Relaxation rate of a kinetically constrained three-state chain

In equilibrium the sites of an infinite chain independently hold 0, 1 or 2, with probabilities 1/6, 1/2 and 1/3. Site i is redrawn at rate 1 in the surroundings 0·1, 1·2, 2·1 and at rate 2 in the surroundings 1·1 (the dot is site i), and is frozen otherwise. Bound the generator's gap Δ.

All bounds are rounded outwards (lower ones down, upper ones up). The percentage width comes from the printed bounds, as does the percentage after “at least”, which is rounded down.

Minus the generator is H = Σhᵢ, where hᵢ = g(1 − average over site i), and the rate g depends on the context, which is written with a dot for that site. A site with 1 on its right is always mobile, so that string can spread to free any site, and only constants are invariant.

On 2 free sites (in parentheses) between fixed ones, the slowest blocks of H are
0(00,01,02,10,11,12,20,21,22)1 (and 1 more with this spectrum): [[5,−3,−2,0,0,0,0,0,0], [−1,8,−2,0,−3,0,0,−2,0], [−1,−3,4,0,0,0,0,0,0], [0,0,0,10,−6,−4,0,0,0], [0,−1,0,−2,9,−4,0,−2,0], [0,0,0,−2,−6,8,0,0,0], [0,0,0,0,0,0,5,−3,−2], [0,−1,0,0,−3,0,−1,7,−2], [0,0,0,0,0,0,−1,−3,4]]/6, characteristic polynomial x(x − 1)²(x − 2)(2x² − 4x + 1)(4x³ − 16x² + 17x − 4), eigenvalues 0, (2 − √2)/2, 0.329, 1 (×2), 1.26, …
0(01,10,11,12,21)2 (and 1 more with this spectrum): [[5,0,−3,0,−2], [0,5,−3,−2,0], [−1,−1,6,−2,−2], [0,−1,−3,4,0], [−1,0,−3,0,4]]/6, eigenvalues 0, 1/2, 1 (×2), 3/2
1(01,02,10,11,12,21,22)2: [[10,0,0,−6,0,−4,0], [0,5,0,0,−3,0,−2], [0,0,5,−3,−2,0,0], [−2,0,−1,9,−2,−4,0], [0,−1,−1,−3,7,0,−2], [−2,0,0,−6,0,8,0], [0,−1,0,0,−3,0,4]]/6, characteristic polynomial x(x − 1)(x − 2)(12x⁴ − 60x³ + 98x² − 60x + 11), eigenvalues 0, 0.320, 0.814, 1, 1.47, …

Upper bounds. A test function Σₓe^(ikx)uₓ gives Δ ≤ f/S, its Dirichlet form over its variance, per site. Below, [w] is 1 where the string w occurs and 0 elsewhere. For u = [000] at k = 0, f sums probability × rate × |change|² over one direction of each move that contributes: 00(1→0)1 1/144 × 1/6 × 1; 00(2→0)1 1/216 × 1/6 × 1. S is the Fourier sum of the covariances at all distances. The best few distinct bounds from each length of string, with k the best multiple of π/2 or π/3 for each u:
u | mean | covariance at distance 0, 1, … | k | S | f | Δ ≤
[0] | 1/6 | 5/36 | 0 | 5/36 | 55/432 | 11/12
[00] | 1/36 | 35/1296, 5/1296 | 0 | 5/144 | 5/432 | 1/3
[20] | 1/18 | 17/324, −1/324 | π | 19/324 | 5/216 | 15/38
[000] | 1/216 | 215/46656, 35/46656, 5/46656 | 0 | 295/46656 | 5/2592 | 18/59
[002] | 1/108 | 107/11664, −1/11664, −1/11664 | π/2 | 109/11664 | 1/324 | 36/109
Optimizing u on 1, 2, 3, 4, 5 sites (2, 6, 18, 54, 162 parameters, 0.08 s) gives Δ ≤ 11/12, 0.267, 0.141, 0.102, 0.0824 at k = 0.

Lower bounds. Let εₘ be the least nonzero level of m consecutive terms with the worst fixed boundary. Terms more than 1 apart commute, so their products are ≥ 0, and ‖h‖ ≤ 2. Squaring the block and adding its translates, as Knabe did, then gives Δ ≥ (mεₘ − 2)/(m − 1), which no length below makes positive. More flexibly, a semidefinite program makes Σᵢⱼhᵢhⱼ/(m − |i − j|) − γΣhᵢ/m + Y⊗1 − 1⊗Y ≥ 0 on the block, where Y acts on the excited states of m − 1 terms, within each class of strings that they connect. Over all translates Y cancels and only distant products are missing, so H² ≥ γH and Δ ≥ γ.
m | largest matrix | εₘ ≥ | that boundary | unknowns in Y | γ | seconds
2 | 9 | 0.2928 | 0…1 | 12 | fails (≈ −0.39) | 0.02
3 | 27 | 0.1492 | 0…1 | 161 | fails (≈ −0.0055) | 0.08
4 | 81 | 0.1052 | 0…1 | 1660 | 0.0252 | 3
5 | 243 | 0.0841 | 0…1 | – | not run | 0.1

What mattered at m = 4. Each version of that inequality is limited by a worst block state (uncertified), whose products at distance 0, 1, … add up to about the best γ, in units of its energy. With Y = 0 it has 12, 34, 39, 15% of its energy on successive terms (averaged over degenerate states), whereas Y forces equal shares.
version | % of its energy in the leading contexts | products by distance | γ
Y = 0 | 2·1: 50, 0·1: 45, 1·1: 4, the rest: 1 | 1.040, −1.315, 0.110, 0.003 | none
no products beyond distance 1 | 2·1: 44, 0·1: 30, 1·2: 14, 1·1: 12 | 1.125, −1.265 | none
full | 2·1: 58, 0·1: 33, 1·1: 6, 1·2: 3 | 1.0600, −1.1203, 0.0789, 0.0066 | 0.0252

So 0.0252 ≤ Δ ≤ 0.0824, a width of 69% of the upper bound. The level ε₅ exceeds Δ by at least 2.0%.